Testing eight moments of four fermion modes

The c are fermion operators, and n = c†c. Does any state have these means?
  (a) ⟨n₁⟩ = 0.2, ⟨n₂⟩ = 0.9, ⟨n₃⟩ = 0.3, ⟨n₄⟩ = 0.2, ⟨n₁c†₃c₄⟩ = 0, ⟨n₂c†₁c₄⟩ = 0, ⟨n₃c†₁c₂⟩ = −0.5, ⟨n₄c†₂c₃⟩ = 0.1
  (b) ⟨n₁⟩ = 0.68, ⟨n₂⟩ = 0.2, ⟨n₃⟩ = 0.16, ⟨n₄⟩ = 0.96, ⟨n₁c†₃c₄⟩ = 0, ⟨n₂c†₁c₄⟩ = 0.08, ⟨n₃c†₁c₂⟩ = 0, ⟨n₄c†₂c₃⟩ = 0.16
  (c) ⟨n₁⟩ = 0.5, ⟨n₂⟩ = 0.85, ⟨n₃⟩ = 0.2, ⟨n₄⟩ = 0.05, ⟨n₁c†₃c₄⟩ = −0.15, ⟨n₂c†₁c₄⟩ = −0.5, ⟨n₃c†₁c₂⟩ = −0.2, ⟨n₄c†₂c₃⟩ = 0.05
  (d) ⟨n₁⟩ = 0.3, ⟨n₂⟩ = 0.7, ⟨n₃⟩ = 0.4, ⟨n₄⟩ = 0.3, ⟨n₁c†₃c₄⟩ = −0.2, ⟨n₂c†₁c₄⟩ = 0, ⟨n₃c†₁c₂⟩ = −0.1, ⟨n₄c†₂c₃⟩ = 0.3

(a) For A = x₁·n₁c₄ + x₂·n₂c₁ + x₃·n₃c₂ + x₄·n₄c₃ with real x, every state has ⟨A†A + AA†⟩ = xᵀMx ≥ 0 (the T2 condition). Here Mᵢⱼ is the real part of ⟨Oᵢ†Oⱼ + OⱼOᵢ†⟩, for the operators O in A. The given means are real, so the adjoint of each operator has the same mean:
  M₁₁ = ⟨n₁⟩; M₁₂ = −⟨n₂c†₁c₄⟩; M₁₃ = 0; M₁₄ = −⟨n₁c†₃c₄⟩
  M₂₂ = ⟨n₂⟩; M₂₃ = −⟨n₃c†₁c₂⟩; M₂₄ = 0
  M₃₃ = ⟨n₃⟩; M₃₄ = −⟨n₄c†₂c₃⟩
  M₄₄ = ⟨n₄⟩
With the given numbers, M = [[0.2, 0, 0, 0], [0, 0.9, 0.5, 0], [0, 0.5, 0.3, −0.1], [0, 0, −0.1, 0.2]]. No principal 2 × 2 minor is negative. Completing squares,
  10xᵀMx = 2x₁² + (1/2)(−x₃ + 2x₄)² + (5/2)(2x₂ + x₃)² − x₂².

The squared forms are independent, so a negative coefficient makes xᵀMx negative for some x, and no state has these means. For example, A = n₂c₁ − 2n₃c₂ − n₄c₃ demands ⟨n₂⟩ + 4⟨n₃⟩ + ⟨n₄⟩ + 4⟨n₃c†₁c₂⟩ − 4⟨n₄c†₂c₃⟩ ≥ 0, but 0.9 + 4·0.3 + 0.2 + 4·(−0.5) − 4·0.1 = −0.1.

(b) With the given numbers, M = [[0.68, −0.08, 0, 0], [−0.08, 0.2, 0, 0], [0, 0, 0.16, −0.16], [0, 0, −0.16, 0.96]]. Completing squares,
  25xᵀMx = 4(x₃ − x₄)² + 20x₄² + (1/5)(−2x₁ + 5x₂)² + (81/5)x₁².

No square has a negative coefficient, which proves nothing by itself. But the means are those of |1100⟩ + 4|1001⟩ − 2|0101⟩ − 2|0011⟩ (created in the order of the modes), of squared norm 25.

(c) With the given numbers, M = [[0.5, 0.5, 0, 0.15], [0.5, 0.85, 0.2, 0], [0, 0.2, 0.2, −0.05], [0.15, 0, −0.05, 0.05]]. Completing squares,
  20xᵀMx = (3x₁ − x₃ + x₄)² + (x₁ + 10x₂ + 3x₃)² − (2/3)(13x₂ + 3x₃)² + (89/3)x₂².

No state has these means: A = n₁c₄ − n₂c₁ − 2n₄c₃ demands ⟨n₁⟩ + ⟨n₂⟩ + 4⟨n₄⟩ + 4⟨n₁c†₃c₄⟩ + 2⟨n₂c†₁c₄⟩ ≥ 0, but 0.5 + 0.85 + 4·0.05 + 4·(−0.15) + 2·(−0.5) = −0.05.

(d) With the given numbers, M = [[0.3, 0, 0, 0.2], [0, 0.7, 0.1, 0], [0, 0.1, 0.4, −0.3], [0.2, 0, −0.3, 0.3]]. Completing squares,
  10xᵀMx = (1/3)(3x₁ + 2x₄)² + (1/15)(−9x₃ + 5x₄)² + (1/7)(7x₂ + x₃)² − (54/35)x₃².

No state has these means: A = n₁c₄ − n₃c₂ − 2n₄c₃ demands ⟨n₁⟩ + ⟨n₃⟩ + 4⟨n₄⟩ + 4⟨n₁c†₃c₄⟩ − 4⟨n₄c†₂c₃⟩ ≥ 0, but 0.3 + 0.4 + 4·0.3 + 4·(−0.2) − 4·0.3 = −0.1.